Do 6dσ and 6hφ cross in FHe¹⁰⁺?

An electron in ℝ³ has H = −½Δ − 9/r_A − 2/r_B in atomic units, with A and B fixed R apart. In ξ = (r_A+r_B)/R and η = (r_B−r_A)/R, the level 6dσ has axial angular momentum m = 0, 3 nodes in ξ and 2 nodes in η, and 6hφ has m = 3, no node in ξ and 2 nodes in η (the names are those of the united atom). Are their energies E(R) ever equal?

Bounds are rounded outwards (lower ones down, upper ones up). The column "apart by at least" and the percentage come from the printed bounds.

6dσ starts from charge 11's 6d as −121/72 − 0.1921R². 4sσ, 5pσ and 6dσ never cross, so at large R they end at −81/32 (n = 4 on A), −81/50 (n = 5 on A) and −9/8 (n = 6 on A), 6dσ with parabolic numbers n₁ = 3, n₂ = 2. There it is about −9/8 − 2/R + 2/R².
6hφ starts from charge 11's 6h as −121/72 − 0.001567R². 4fφ, 5gφ and 6hφ never cross, so at large R they end at −81/32 (n = 4 on A), −81/50 (n = 5 on A) and −9/8 (n = 6 on A), 6hφ with parabolic numbers n₁ = 0, n₂ = 2. There it is about −9/8 − 2/R − 4/R².
These series put 6dσ lower at small R and 6hφ lower at large R.

With E = −2p²/R², 2r_Ar_B(H−E) is the sum of X = −∂(ξ²−1)∂ + m²/(ξ²−1) + p²(ξ²−1) − 11Rξ on ξ > 1 and Y = −∂(1−η²)∂ + m²/(1−η²) + p²(1−η²) − 7Rη on |η| < 1. 6dσ pairs X's fourth eigenvalue α with Y's third β, and 6hφ the lowest with the third. As α + β grows with p and vanishes at the level, a level is above a trial energy exactly when its α + β > 0 there. On Laguerre and Legendre series, X and Y are diagonal plus a sum of squares. Dropping the squares beyond a cut gives exact floors under α and β, and zeroing the coefficients beyond it gives ceilings.
At R = 1.3 and p = 1.2, 6dσ has α ≤ −8.8 and β ≤ 8.5, so α + β ≤ −0.3; 6hφ has α ≥ −30.6 and β ≥ 30.9, so α + β ≥ 0.3. So 6dσ < −2(1.2/1.3)² < 6hφ.
At R = 2 and p = 1.82, 6dσ has α ≥ −10.1 and β ≥ 10.4, so α + β ≥ 0.3; 6hφ has α ≤ −32.7 and β ≤ 32.3, so α + β ≤ −0.4. So 6hφ < −2(1.82/2)² < 6dσ.
Hence they cross between 1.3 and 2. At 2, cuts at N Laguerre and L Legendre terms give:
N | L | 6hφ | 6dσ | apart by at least | time
5 | 4 | [−1.90, −1.65] | [−1.91, −1.50] | overlap | 10 ms
6 | 6 | [−1.680, −1.677] | [−1.658, −1.629] | 0.019 | 10 ms
6 | 8 | [−1.6777, −1.6776] | [−1.6332, −1.6329] | 0.0444 | 10 ms

Bisecting [1.3, 2], with cuts that enclose each level to 1/30 of their difference before rounding:
R | 6dσ | 6hφ | lower | N, L (each the larger of the two levels')
1.6 | [−1.6902, −1.6901] | [−1.6807, −1.6806] | 6dσ | 6, 8
1.8 | [−1.661, −1.660] | [−1.680, −1.679] | 6hφ | 6, 8
1.7 | [−1.6749, −1.6747] | [−1.6802, −1.6801] | 6hφ | 6, 8
1.65 | [−1.6824, −1.6823] | [−1.6805, −1.6803] | 6dσ | 6, 8
1.68 | [−1.6779, −1.6777] | [−1.6804, −1.6802] | 6hφ | 6, 8
1.66 | [−1.68084, −1.68083] | [−1.68038, −1.68037] | 6dσ | 6, 9
1.67 | [−1.6794, −1.6793] | [−1.6804, −1.6803] | 6hφ | 6, 9
1.665 | [−1.68007, −1.68006] | [−1.68035, −1.68034] | 6hφ | 6, 9
A crossing lies in [1.66, 1.665], a range of 0.30%. The product RE falls as R grows, by the virial theorem, so the energy there is between 1.665×(−1.6801)/1.66 ≥ −1.6852 and 1.66×(−1.6808)/1.665 ≤ −1.6757, using long cuts for 6dσ's floor at 1.665 and its ceiling at 1.66.

There, uncertified, 6dσ has kinetic energy 1.43, ⟨ξ⟩ = 2.71 and ⟨η⟩ = −0.17 in its eigenfunctions of X and Y, and 6hφ has 1.67, 3.73 and −0.01, so the slopes differ by 0.24/1.66 ≈ 0.14.

Since RE falls, on a stretch [x, y] the difference 6dσ − 6hφ is at least (y × 6dσ's floor at y − x × 6hφ's ceiling at x)/y:
on [3.67, 4], (3.67×1.63 − 4×1.47)/4 ≥ 0.0255;
on [3.39, 3.67], (3.39×1.64 − 3.67×1.49)/3.67 ≥ 0.0248;
on [3.15, 3.39], (3.15×1.65 − 3.39×1.51)/3.39 ≥ 0.0231;
on [2.94, 3.15], (2.94×1.65 − 3.15×1.53)/3.15 ≥ 0.0100;
on [2.76, 2.94], (2.76×1.66 − 2.94×1.54)/2.94 ≥ 0.0183;
on [2.61, 2.76], (2.61×1.66 − 2.76×1.56)/2.76 ≥ 0.00978;
on [2.48, 2.61], (2.48×1.67 − 2.61×1.57)/2.61 ≥ 0.0168;
on [2, 2.012], (2×1.677 − 2.012×1.632)/2.012 ≥ 0.0349.
With 6 more such stretches, not shown, that excludes a crossing from 2 to 4.